Lower bounds from spin-reflection positivity for a 12-site piece of the triangular lattice in the attractive Hubbard model

The sites, with one orbital each, lie on a triangular grid:

 1   2   3   4
   5   6   7   8
     9      10
  11  12

The 20 nearest-neighbour bonds are 1–2–3–4, 5–6–7–8, 11–12, 1–5, 2–5, 2–6, 3–6, 3–7, 4–7, 4–8, 5–9, 6–9, 7–10, 8–10, 9–11 and 9–12. The Hamiltonian is H = −t Σ hᵢⱼ + U Σ nᵢ↑nᵢ↓, where hᵢⱼ = Σσ (c†ᵢσ cⱼσ + h.c.) hops along a bond. Here t = 1 and U = −8, so energies are in units of t.

E(N) is the lowest energy of this finite lattice model with N electrons. We certify E(6) and its even neighbours.

Bounds are rounded outwards (lower ones down, upper ones up), unless marked ≈. Differences and percentages come from the printed numbers, and errors marked < are rounded up.

Every multiplet of 6 electrons has a state with three of each spin. Its amplitudes form a 220×220 matrix W, indexed by the up and down occupations a and b. H acts as L(W) = TW + WT + D∘W, where T is the one-body operator for three spinless fermions, ∘ multiplies entries and D(a, b) = −8a·b. So D is minus a Gram matrix.

Replacing a Hermitian W by |W| can't raise that term and changes no other, so some lowest state has W₀ ⪰ 0 (Lieb). If W ≻ 0 and L(W) ⪰ eW, then E(6) tr(W₀W) = tr(W₀L(W)) ≥ e tr(W₀W). This matrix form of Barta's bound needs only 220×220 factorizations for 48,400 amplitudes. The one-electron levels are −3.785, −2.643, −1.836, −0.771, −0.218, 0.259, 1 (twice), 1.303, 1.650, 1.913 and 2.128. W = 1 has L(W) = 2T − 24, so the lowest three give e ≈ 2×(−8.264) − 24 = −40.528. The best determinant found gives −27.76066 and a converged Lanczos vector −29.35865. Errors below are measured from the latter, as shares of the correlation energy between the two, 1.59799.

The matrix exp(−βT) is a number-projected BCS state, and multiplying its entries by exp(−gD), a Gutzwiller factor, keeps it positive. With tr W² = 1 and δ = 10⁻⁷ added to the diagonal, the largest e and the Rayleigh quotient bracket E(6) (a dash is below −100):

β | g = 0 | g = 0.05 | g = 0.1 | g = 0.2 | g = 0.3
0.1 | [−35.2, −26.7] | [−36.6, −26.0] | [−37.8, −25.4] | [−39.2, −24.6] | [−40, −24.3]
0.2 | [−31.6, −28.2] | [−33.6, −27.4] | [−35.4, −26.6] | [−37.9, −25.3] | [−39.3, −24.6]
0.3 | [−41, −28.53] | [−31.4, −28.39] | [−33.4, −27.5] | [−36.6, −25.9] | [−38.6, −24.9]
0.5 | [−97, −27.3] | [−36.2, −28.77] | [−30.8, −28.72] | [−34.7, −26.9] | [−37.4, −25.4]
1 | [–, −24.3] | [−56, −27.4] | [−35.1, −28.95] | [−32.8, −28.1] | [−35.9, −26.2]
2 | [–, −23.1] | [−69, −26.3] | [−45, −28.40] | [−38.3, −28.44] | [−38.3, −26.5]

The best lower bound here, at β = 0.5 and g = 0.1, errs by 90%, and the best upper bound, at β = 1 and g = 0.1, by 26%. Lanczos vectors grown from W = 1 needn't be positive, so δ is tuned for their lower bounds.

steps | least eigenvalue of W | δ | E(6) ≥ | error | E(6) ≤ | error
4 | 0.002 | 0.03 | −31.46 | 131% | −28.673 | 43%
8 | −0.01 | 0.1 | −32.76 | 213% | −29.223 | 8.5%
12 | −0.01 | 0.1 | −33.88 | 283% | −29.331 | 1.7%
16 | −0.002 | 0.003 | −30.92 | 98% | −29.3546 | 0.25%
24 | −2×10⁻⁴ | 3×10⁻⁴ | −30.41 | 66% | −29.35854 | 0.0069%
32 | 6×10⁻⁵ | 3×10⁻⁵ | −29.443 | 5.3% | −29.35865 | <0.0007%

After 100 Lanczos steps, W's eigenvalues begin 0.613, 0.307, 0.257, 0.244 and 0.231. With δ = 10⁻⁹ it proves −29.35866 ≤ E(6) ≤ −29.35865, in 0.2 s. Other sectors go the same way.

N | size of W | free electrons | E(N) ≥ | E(N) ≤ | E(N) − E(N − 2)
2 | 12 | −7.570 | −10.5588 | −10.5587 | –
4 | 66 | −12.856 | −20.2638 | −20.2637 | [−9.7051, −9.7049]
6 | 220 | −16.528 | −29.3587 | −29.3586 | [−9.0950, −9.0948]
8 | 495 | −18.070 | −37.8033 | −37.8032 | [−8.4447, −8.4445]
10 | 792 | −18.506 | −45.8676 | −45.8675 | [−8.0644, −8.0642]

So at N = 6 the next pair costs 0.6501 to 0.6505 more than the last, against 2.130 for free electrons.